Ising network of seven spins with a mode that reaches one spin

With Pauli matrices X, Y, Z, and no cut-off on the quanta, whose energy is the unit,
H = h + a†a + gV(a + a†), g = 0.8,
h = X₁ + X₂ + X₃ + X₄ + X₅ + X₆ + X₇ − 0.5(Z₁Z₂ + Z₂Z₃ + Z₃Z₄ + Z₃Z₆ + Z₄Z₅ + Z₄Z₇ + Z₅Z₆ + Z₆Z₇),
V = Z₄.
Enclose the lowest energy E.

Bounds are rounded outwards (lower ones down, upper ones up). Gaps come from the printed numbers.

h has the lowest level −7.5767. With |A|² = A†A, dropping |a + gV|² leaves h − 0.64V² ≥ −8.217, where
V² = 1.
The bound ignores the commutators
C = [h, V] = −2iY₄,
D = [V, C] = −4X₄,
C†C = 4.

Eigenstates have ⟨[H, Va]⟩ = ⟨(C − V)a − gV²⟩ = 0. Adding cg times this and its adjoint turns the square into |a + g(1 − c)V − gcC|², and leaves h − g²[(1 + c²)V² − c(1 − c)D + c²C†C]. Its lowest level, a lower bound on E for any c, is at least −8.056 at c = 0.1, −8.019 at 0.15, −8.010 at 0.2, −8.028 at 0.25 and −8.074 at 0.3 (near the best of eleven values tried, 70 ms in all). For c = 0.2 the operator is
h − 0.6656V² + 0.1024D − 0.0256C†C = −0.768 + X₁ + X₂ + X₃ + X₅ + X₆ + X₇ + 0.5904X₄ − 0.5(Z₁Z₂ + Z₂Z₃ + Z₃Z₄ + Z₃Z₆ + Z₄Z₅ + Z₄Z₇ + Z₅Z₆ + Z₆Z₇).

The adiabatic bound works with the coordinate q = (a + a†)/2 instead. The zero-point energy of an oscillator of frequency κ gives a†a ≥ (1 − κ²)q² − (1 − κ)/2, and what is left can be minimized at each q. The lowest level of h + 1.6qV is concave in q, so it lies above its chords, and its slope is at most 1.6 in size. At q = 0, ±0.2, …, ±1 it is at least −7.577, −7.659, −7.855, −8.103, −8.377, −8.663. With κ = 0.35 the worst piece is −7.281 − 1.37q + 0.8775q² − 0.325, at q ≈ 0.781, so E ≥ −8.141. A finer and wider grid gives −8.140 at κ = 0.35, and a coherent state at q = 0.7 gives E ≤ −7.747.

Ritz gives −7.822 with 1 quantum, −7.883 with 2 and −7.90175 with 4. From below, E ≥ x if every 128×128 pivot Fₙ = h + n − x − (n + 1)g²VFₙ₊₁⁻¹V is positive, where a completed square shows Fₙ ≥ n/2 for large n. With that and Ritz at 16 quanta, E is in [−7.9022525, −7.9022524] (0.5 s). Relative to the shift from h's level (≈ 0.326) the gaps are 97% (square), 33% (commutator) and 73% (adiabatic).

uncertified means | h | D
lowest level at c = 0 | −7.58 | 3.43
at c = 0.2 | −7.56 | 3.09
Ritz state, with ⟨a†a⟩ ≈ 0.27 | −7.40 | 2.54

As g varies, with the lower bounds on the left:
g | square | commutator (c) | adiabatic (κ) | E | coherent state
0.2 | −7.617 | −7.603 (0.2) | −7.613 (0.93) | [−7.594, −7.593] | −7.576
0.4 | −7.737 | −7.682 (0.2) | −7.717 (0.75) | [−7.648, −7.647] | −7.576
0.6 | −7.937 | −7.816 (0.2) | −7.890 (0.55) | [−7.746, −7.745] | −7.589
0.8 | −8.217 | −8.010 (0.2) | −8.140 (0.35) | [−7.903, −7.902] | −7.747
1.2 | −9.017 | −8.611 (0.15) | −8.888 (0.2) | [−8.487, −8.486] | −8.432
1.6 | −10.137 | −9.585 (0.1) | −9.976 (0.1) | [−9.512, −9.511] | −9.500